Bounds on Li₂He⁶⁺ (line, R = 1 bohr) carried over from other molecules

Two electrons move in the continuum around fixed nuclei: Li(1), He and Li(2) lie on a line in that order, with spacing R, where R = 1. In atomic units Ĥ = h₁ + h₂ + 1/r₁₂, with h = −∇²/2 − 3/r_Li(1) − 2/r_He − 3/r_Li(2). Energies omit the nuclear repulsion, 2·6/1 + 9/2 = 16.5. The point group is D∞h, of whose rotations about the z axis only multiples of 45° are used to sort the states. How well do certified results for other charges and sizes bound the energy E of its lowest singlet and triplet, with no new integral?

Bounds are rounded outwards (lower ones down, upper ones up), with L/κ and its weighted sum rounded down. Percentages come from the printed numbers.

Let another molecule have the certified lower bound L, and fit on some of these centres when enlarged κ times. Scaling gives κT − ΣZ/r + 1/r₁₂ ≥ L/κ with its charges Z, where T is the kinetic energy. Averaging over equivalent placings shares those charges out. From a library of solved molecules of comparable charge and size, a linear program picks some, with weights w that use no more repulsion than Ĥ has (Σw ≤ 1), and leave a share t = 1 − Σwκ ≥ 0 of T. If charges totalling z are still missing, they and tT are bounded like a hydrogenic atom, which costs z²/t for singlets and 5z²/(8t) for triplets. Then E is at least Σ wL/κ less that cost. Each row names a molecule, its charges and the centres that it is put on, and κ is the first two centres' distance here over that in the molecule (rounded up if irrational).

singlets of diatomics | L | κ | Z at Li(1) | Z at He | L/κ | w
Li₂⁴⁺ (3, 3) on Li(1), He | −13.512 | 1/1.25 = 0.8 | 1.5 | 3 | −16.890 | 2/3
C₂¹⁰⁺ (6, 6) on Li(1), Li(2) | −44.857 | 2/1.25 = 1.6 | 6 | 0 | −28.036 | 1/12
C₂¹⁰⁺ (6, 6) on Li(1), Li(2) | −43.354 | 2/1.5 = 4/3 | 6 | 0 | −32.516 | 0.25
weighted sum |  | 1 | 3 | 2 | −21.7254 | 1

No charge is missing, so E ≥ −21.7254.

singlets of up to three centres | L | κ | Z at Li(1) | Z at He | L/κ | w
He₂H³⁺ (2, 1, 2) on Li(1), He, Li(2) | −7.055 | 1/1.25 = 0.8 | 2 | 1 | −8.819 | 1/3
Li₂H⁵⁺ (3, 1, 3) on Li(1), He, Li(2) | −13.697 | 1/1 = 1 | 3 | 1 | −13.697 | 1/15
Be₂Li⁹⁺ (4, 3, 4) on Li(1), He, Li(2) | −29.642 | 1/0.8 = 1.25 | 4 | 3 | −23.714 | 8/15
weighted sum |  | 1 | 3 | 2 | −16.5003 | 14/15

No charge is missing, so E ≥ −16.5003. From above, the library's best singlet trial function for this shape, that of Be₂Li⁹⁺ (4, 3, 4) on Li(1), He, Li(2), with κ = 1.25, has T ≤ 12.433, 1/r₁₂ ≤ 1.260 and Σ1/r ≥ 3.819 at Li(1)/Li(2) and 4.260 at He, so E ≤ 12.433/1.25² + (1.260 − 6·3.819 − 2·4.260)/1.25 ≤ −16.182.

triplets of diatomics | L | κ | Z at Li(1) | Z at He | L/κ | w
LiHe³⁺ (3, 2) on He, Li(1) | −9.062 | 1/1.5 = 2/3 | 1 | 3 | −13.593 | 0.5
Be₂⁶⁺ (4, 4) on Li(1), He | −22.842 | 1/1 = 1 | 2 | 4 | −22.842 | 0.125
C₂¹⁰⁺ (6, 6) on Li(1), Li(2) | −44.837 | 2/1.25 = 1.6 | 6 | 0 | −28.024 | 0.15625
C₂¹⁰⁺ (6, 6) on Li(1), Li(2) | −43.352 | 2/1.5 = 4/3 | 6 | 0 | −32.514 | 0.21875
weighted sum |  | 1 | 3 | 2 | −21.1430 | 1

No charge is missing, so E ≥ −21.1430.

triplets of up to three centres | L | κ | Z at Li(1) | Z at He | L/κ | w
He₂H³⁺ (2, 1, 2) on Li(1), He, Li(2) | −6.900 | 1/1.25 = 0.8 | 2 | 1 | −8.625 | 1/3
Li₂H⁵⁺ (3, 1, 3) on Li(1), He, Li(2) | −13.607 | 1/1 = 1 | 3 | 1 | −13.607 | 1/15
Be₂Li⁹⁺ (4, 3, 4) on Li(1), He, Li(2) | −28.916 | 1/0.8 = 1.25 | 4 | 3 | −23.133 | 8/15
weighted sum |  | 1 | 3 | 2 | −16.1198 | 14/15

No charge is missing, so E ≥ −16.1198. From above, the library's best triplet trial function for this shape, that of Be₂Li⁹⁺ (4, 3, 4) on Li(1), He, Li(2), with κ = 1.25, has T ≤ 14.990, 1/r₁₂ ≤ 0.834 and Σ1/r ≥ 4.289 at Li(1)/Li(2) and 3.473 at He, so E ≤ 14.990/1.25² + (0.834 − 6·4.289 − 2·3.473)/1.25 ≤ −15.883.

Solving this system directly shows the losses. In brackets is each bound's distance from the direct upper bound, relative to the ionization energy (the ion's ground energy, from a separate trial function, less this level's upper bound: −8.655 + 16.277 = 7.622 for ¹Σg⁺, −8.655 + 15.951 = 7.296 for ³Σu⁺):

spin | direct enclosure | direct, without electron repulsion | carried lower bounds | carried upper bound
singlet | [−16.2779991, −16.2779658] | −17.312 (14%) | −21.7254 (71%), −16.5003 (2.9%) | −16.182 (1.3%)
triplet | [−15.9511969, −15.9511858] | −16.599 (8.9%) | −21.1430 (71%), −16.1198 (2.3%) | −15.883 (0.93%)

The carried bounds alone put the triplet at least 0.0622 above the singlet.